Critical couplings of the tail 1/r⁸ with interior 1/r in four dimensions, from Birman–Schwinger traces

In the continuum in four dimensions, H = −∇² − g v(r) (ħ = 1, mass ½), with v(r) = 1/r for r < 1 and v(r) = 1/r⁸ beyond. Bound states with ℓ = 0 appear at couplings g₁ < g₂ < …. Bound the first two from the sums Tₙ = Σⱼ gⱼ⁻ⁿ, then repeat for ℓ = 1 and for ℓ = 2.

Bounds are rounded outwards (lower ones down, upper ones up). Percentages come from the printed numbers.

At zero energy and r < 1 the radial function is f, with f″ + 3f′/r = −g v f and f(0) = 1, and for r > 1 the decaying radial function is h/r², with h″ − h′/r = −g v h and h(∞) = 1. They match when the Jost function D(g) = f h + (f′h − f h′)/2, at r = 1, vanishes. In f = Σ(−g)ⁿfₙ and h = Σ(−g)ⁿhₙ, each order multiplies by v and then turns r^p into r^(p+2)/((p + 2)(p + 4)) inside, and r^(−p) into r^(2−p)/((p − 2)p) outside. With D = Σ(−g)ⁿdₙ:

f₁ = r/3 and h₁ = 1/(48r⁶), so at r = 1, f₁ = 1/3, f₁′ = 1/3, h₁′ = −1/8
d₁ = 1/2 + 1/12 = 7/12 ≈ 0.5833333
f₂ = r²/24 and h₂ = 1/(8064r¹²), so at r = 1, f₂ = 1/24, f₂′ = 1/12, h₂′ = −1/672
d₂ = 1/12 + 1/32 + 1/1152 = 133/1152 ≈ 0.1154514
f₃ = r³/360 and h₃ = 1/(2903040r¹⁸), so at r = 1, f₃ = 1/360, f₃′ = 1/120, h₃′ = −1/161280
d₃ = 1/144 + 5/1152 + 5/16128 + 1/290304 = 481/41472 ≈ 0.01159819
d₄ = 2819/3981312, d₅ = 90461/3105423360, d₆ ≈ 8.638835×10⁻⁷

Decimals are shown rounded, and later steps use unrounded values. D is the determinant Π(1 − g/gⱼ) of a positive kernel, so T₁ = d₁, T₂ = d₁T₁ − 2d₂, and so on by Newton's identities:

T₂ = 49/144 − 133/576 = 7/64 = 0.109375
T₃ = 49/768 − 931/13824 + 481/13824 = 1/32 = 0.03125
T₄ = 7/384 − 931/73728 + 3367/497664 − 2819/995328 = 703/73728 ≈ 0.009535048
T₅ ≈ 0.002955423, T₆ ≈ 0.0009199710

Positivity means Tₙ^(−1/n) < g₁ < Tₙ₋₁/Tₙ. By Bonferroni's inequalities, the first zero of D cut off at order n is a lower bound for odd n and an upper one for even n. A validated node count gives 3.206936 < g₁ < 3.206937, and brackets give each printed bound's relative error, from the middle of that interval.

n | Tₙ^(−1/n) | Tₙ₋₁/Tₙ | zero at order n
1 | 1.71 (47%) | none | 1.71 (47%)
2 | 3.02 (5.8%) | 5.34 (67%) | none
3 | 3.174 (1.0%) | 3.50 (9.1%) | 2.88 (10%)
4 | 3.2001 (0.21%) | 3.278 (2.2%) | 3.295 (2.7%)
5 | 3.2053 (0.051%) | 3.227 (0.63%) | 3.1998 (0.22%)
6 | 3.20654 (0.012%) | 3.2126 (0.18%) | 3.20747 (0.017%)

Four traces also define a 2×2 Ritz problem, (T₁ − gT₂)(T₃ − gT₄) = (T₂ − gT₃)², or g² − (30352/939)g + 29568/313 = 0. Its roots G₁ ≈ 3.2491 and G₂ ≈ 29.075 give g₁ ≤ 3.250, 1.7 times closer than T₃/T₄, and g₂ ≤ 29.1. Taking G₂⁻⁴ ≈ 1.40×10⁻⁶ out of T₄ raises that trace's bound from 3.20014 to g₁ ≥ 3.20025, which removes 1.6% of its error. Taking G₁⁻² ≈ 0.094727 out of T₂ gives g₂ ≥ 8.2, which is 23% below the node count's g₂ ≈ 10.712.

For ℓ = 1, the divisors are (p + 2)(p + 6) and (p − 2)(p + 2), and D = f h + (f′h − f h′)/4:
f₁ = r/5 and h₁ = 1/(60r⁶), so at r = 1, f₁ = 1/5, f₁′ = 1/5, h₁′ = −1/10
d₁ = 1/4 + 1/24 = 7/24 ≈ 0.2916667
f₂ = r²/60 and h₂ = 1/(11520r¹²), so at r = 1, f₂ = 1/60, f₂′ = 1/30, h₂′ = −1/960
d₂ = 1/40 + 11/1200 + 1/2880 = 497/14400 ≈ 0.03451389
f₃ = r³/1260 and h₃ = 1/(4561920r¹⁸), so at r = 1, f₃ = 1/1260, f₃′ = 1/420, h₃′ = −1/253440
d₃ = 1/720 + 1/1200 + 17/230400 + 1/829440 = 9527/4147200 ≈ 0.002297213
d₄ = 43513/437944320
T₂ = 49/576 − 497/7200 = 77/4800 ≈ 0.01604167
T₃ = 539/115200 − 3479/345600 + 9527/1382400 = 77/51200 ≈ 0.001503906
T₄ = 539/1228800 − 38269/69120000 + 66689/99532800 − 43513/109486080 = 26623/168960000 ≈ 0.0001575698
Then g² − 82.09364g + 15276800/22409 = 0, so 8.925 ≤ g₁ ≤ 9.38 and, from T₃, 15.1 ≤ g₂ ≤ 72.8.

For ℓ = 2, the divisors are (p + 2)(p + 8) and (p − 2)(p + 4), and D = f h + (f′h − f h′)/6:
f₁ = r/7 and h₁ = 1/(72r⁶), so at r = 1, f₁ = 1/7, f₁′ = 1/7, h₁′ = −1/12
d₁ = 1/6 + 1/36 = 7/36 ≈ 0.1944444
f₂ = r²/112 and h₂ = 1/(15552r¹²), so at r = 1, f₂ = 1/112, f₂′ = 1/56, h₂′ = −1/1296
d₂ = 1/84 + 13/3024 + 1/5184 = 85/5184 ≈ 0.01639660
f₃ = r³/3024 and h₃ = 1/(6718464r¹⁸), so at r = 1, f₃ = 1/3024, f₃′ = 1/1008, h₃′ = −1/373248
d₃ = 1/2016 + 1/3456 + 19/653184 + 1/1679616 = 1369/1679616 ≈ 0.0008150673
d₄ = 26377/967458816
T₂ = 49/1296 − 85/2592 = 13/2592 ≈ 0.005015432
T₃ = 91/93312 − 595/186624 + 1369/559872 = 65/279936 ≈ 0.0002321959
T₄ = 455/10077696 − 1105/13436928 + 9583/60466176 − 26377/241864704 = 995/80621568 ≈ 0.00001234161
Then g² − (154872/1001)g + 964224/385 = 0, so 16.87 ≤ g₁ ≤ 18.4 and, from T₃, 24.1 ≤ g₂ ≤ 137.

In these two cases node counts give g₁ ≈ 9.0096 and 17.198, and g₂ ≈ 20.999 and 33.878, so g₂/g₁ goes from 3.34 to 2.33 and 1.97. Bargmann's 1/T₁ now falls short of g₁ by 62% and 70%, and T₂^(−1/2) by 12% and 18%. These intervals don't order the second ℓ = 0 level and the first ℓ = 2 level, which the node count puts at g ≈ 10.712 and 17.198.